The order of the low levels of He₂H₃⁵⁺ (fan of three triangles, R = 1.5 bohr)

Two electrons move in the continuum around fixed nuclei: H(2), He(1), He(2) and H(3) follow each other at steps of 60° on a circle of radius R about H(1), where R = 1.5. In atomic units Ĥ = h₁ + h₂ + 1/r₁₂, with h = −∇²/2 − 1/r_H(1) − 1/r_H(2) − 2/r_He(1) − 2/r_He(2) − 1/r_H(3). Energies omit the nuclear repulsion, 2·1/1.5 + 4·2/1.5 + 4/1.5 + 2·2/2.598 + 1/3 ≈ 11.206. The point group is C2v, with H(1) at (0, 0, −0.74), H(2) at (0, 1.50, −0.74) and He(1) at (0, 0.75, 0.56) and the others placed by symmetry. Levels are numbered 1¹A₁, 2¹A₁, … in each sector. How much of their order can be proved?

Bounds are rounded outwards (lower ones down, upper ones up). Gaps come from the printed numbers.

The states of h below −1.16 are counted by the eigenvalues above 1 of its Birman–Schwinger kernel. Expanding that in 1925 Sturmians, with a bound on the rest, shows that eigenvalue number 29 is at most 0.977, so there are only 28: 12×a₁ + 7×b₂ + 6×b₁ + 3×a₂. Gaussian orbitals |i⟩ approximate those, and 4×a₁ + a₂ + b₂ + b₁ more allow for correlation. Bounds on their residuals prove h ≥ Σ eᵢ|i⟩⟨i| − 1.16(1 − P), where P projects on all 35. These are the main ones used below, with their radius about the centre of charge, their mean inverse distance from each kind of centre (which shows where they sit) and their e:

orbital | √⟨r²⟩ | ⟨1/r_H(1)⟩ | ⟨1/r_H(2)⟩ | ⟨1/r_He(1)⟩ | e
1a₁ | 1.04 | 0.83 | 0.56 | 1.33 | −5.472
1b₂ | 1.24 | 0.68 | 0.59 | 1.39 | −4.573
2a₁ | 1.34 | 1.27 | 0.67 | 0.78 | −3.812
1b₁ | 1.54 | 0.68 | 0.50 | 0.71 | −3.086
2b₂ | 1.8 | 0.68 | 0.87 | 0.69 | −3.010
3a₁ | 1.9 | 0.75 | 0.74 | 0.65 | −2.887
4a₁ | 2.0 | 0.56 | 0.43 | 0.65 | −2.476
1a₂ | 2.1 | 0.52 | 0.50 | 0.58 | −2.267

Without repulsion a configuration has its bare energy, the sum of its e. A state with an electron outside P is only known to lie above −5.472 − 1.16 = −6.632, a ceiling on every bound from these orbitals. Bazley's projection restores part of the repulsion: by Cauchy–Schwarz, 1/r₁₂ is at least the operator that is (Q r₁₂ Q)⁻¹ on a set Q of configurations and 0 elsewhere, so that replacement lowers every level. Here Q holds all 1225 products, and the true Ĥ in the same space gives upper bounds (40 s). Each gap is relative to the level's distance below the one-electron ion at −5.468.

level | leading configuration (uncertified) | its bare energy | lower | upper | gap
1¹A₁ | (1a₁)² 95% | −5.472 − 5.472 = −10.944 | −10.044 | −9.991 | 1.2%
1³B₂ | 1a₁ 1b₂ 99% | −5.472 − 4.573 = −10.045 | −9.423 | −9.401 | 0.56%
1¹B₂ | 1a₁ 1b₂ 94% | −5.472 − 4.573 = −10.045 | −8.984 | −8.871 | 3.3%
1³A₁ | 1a₁ 2a₁ 98% | −5.472 − 3.812 = −9.284 | −8.684 | −8.663 | 0.66%
2¹A₁ | 1a₁ 2a₁ 86% | −5.472 − 3.812 = −9.284 | −8.548 | −8.501 | 1.5%
3¹A₁ | (1b₂)² 78% | −4.573 − 4.573 = −9.146 | −8.298 | −8.202 | 3.5%
2¹B₂ | 1a₁ 2b₂ 66% | −5.472 − 3.010 = −8.482 | −7.987 | −7.961 | 1.0%
1³B₁ | 1a₁ 1b₁ 98% | −5.472 − 3.086 = −8.558 | −7.966 | −7.937 | 1.2%
2³B₂ | 1a₁ 2b₂ 92% | −5.472 − 3.010 = −8.482 | −7.963 | −7.930 | 1.3%
1¹B₁ | 1a₁ 1b₁ 95% | −5.472 − 3.086 = −8.558 | −7.877 | −7.818 | 2.5%
2³A₁ | 1a₁ 3a₁ 97% | −5.472 − 2.887 = −8.359 | −7.817 | −7.797 | 0.86%
3³B₂ | 1b₂ 2a₁ 92% | −4.573 − 3.812 = −8.385 | −7.777 | −7.748 | 1.3%
4¹A₁ | 1a₁ 3a₁ 90% | −5.472 − 2.887 = −8.359 | −7.727 | −7.675 | 2.4%
3¹B₂ | 1b₂ 2a₁ 63% | −4.573 − 3.812 = −8.385 | −7.631 | −7.513 | 5.8%
3³A₁ | 1a₁ 4a₁ 96% | −5.472 − 2.476 = −7.948 | −7.426 | −7.405 | 1.1%
5¹A₁ | 1a₁ 4a₁ 91% | −5.472 − 2.476 = −7.948 | −7.382 | −7.337 | 2.4%
1¹A₂ | 1a₁ 1a₂ 77% | −5.472 − 2.267 = −7.739 | −7.272 | −7.253 | 1.1%
1³A₂ | 1a₁ 1a₂ 89% | −5.472 − 2.267 = −7.739 | −7.253 | −7.231 | 1.2%

The same calculation puts every other level at −7.151 or above, so exactly 10·1 + 8·3 = 34 states lie lower, counting each level's spin and spatial degeneracy. The proved order is 1¹A₁ < 1³B₂ < 1¹B₂ < 1³A₁ < 2¹A₁ < 3¹A₁ < {2¹B₂, 1³B₁, 2³B₂} < 1¹B₁ < 2³A₁ < 3³B₂ < 4¹A₁ < 3¹B₂ < 3³A₁ < 5¹A₁ < {1¹A₂, 1³A₂}, with chains of overlapping enclosures in braces. Repulsion puts 2³B₂ below 1¹B₁, although 1a₁ 2b₂ starts 0.076 above 1a₁ 1b₁.

Separate Temple–Lehmann bounds with correlated Gaussians narrow 1¹A₁ to [−9.9966004, −9.9965397], 1³B₂ to [−9.4024536, −9.4024090], 1¹B₂ to [−8.886600, −8.886427], 2³B₂ to [−7.9396, −7.9346] and 3³B₂ to [−7.7574, −7.7508]. That also proves that 2¹B₂ lies below 2³B₂.

Where one configuration makes up at least half of both a triplet and a singlet of the same symmetry, the best of these enclosures test Hund's rule. The means are those of the pure configuration in each spin:

configuration | levels | ⟨r₁₂⟩ | ⟨1/r₁₂⟩ | singlet − triplet | lower level
1a₁ 1b₂ | 1³B₂, 1¹B₂ | 1.74, 1.05 | 0.649, 1.29 | [0.5158090, 0.5160266] | triplet
1a₁ 2a₁ | 1³A₁, 2¹A₁ | 1.80, 1.50 | 0.634, 0.879 | [0.115, 0.183] | triplet
1a₁ 1b₁ | 1³B₁, 1¹B₁ | 1.81, 1.60 | 0.639, 0.798 | [0.060, 0.148] | triplet
1a₁ 2b₂ | 2³B₂, 2¹B₂ | 2.04, 2.00 | 0.570, 0.670 | [−0.0524, −0.0214] | singlet
1a₁ 3a₁ | 2³A₁, 4¹A₁ | 2.02, 1.95 | 0.583, 0.713 | [0.070, 0.142] | triplet
1b₂ 2a₁ | 3³B₂, 3¹B₂ | 1.80, 1.76 | 0.633, 0.751 | [0.1198, 0.2444] | triplet
1a₁ 4a₁ | 3³A₁, 5¹A₁ | 2.07, 2.01 | 0.564, 0.656 | [0.023, 0.089] | triplet
1a₁ 1a₂ | 1³A₂, 1¹A₂ | 2.15, 2.13 | 0.545, 0.591 | [−0.041, 0.000] | undecided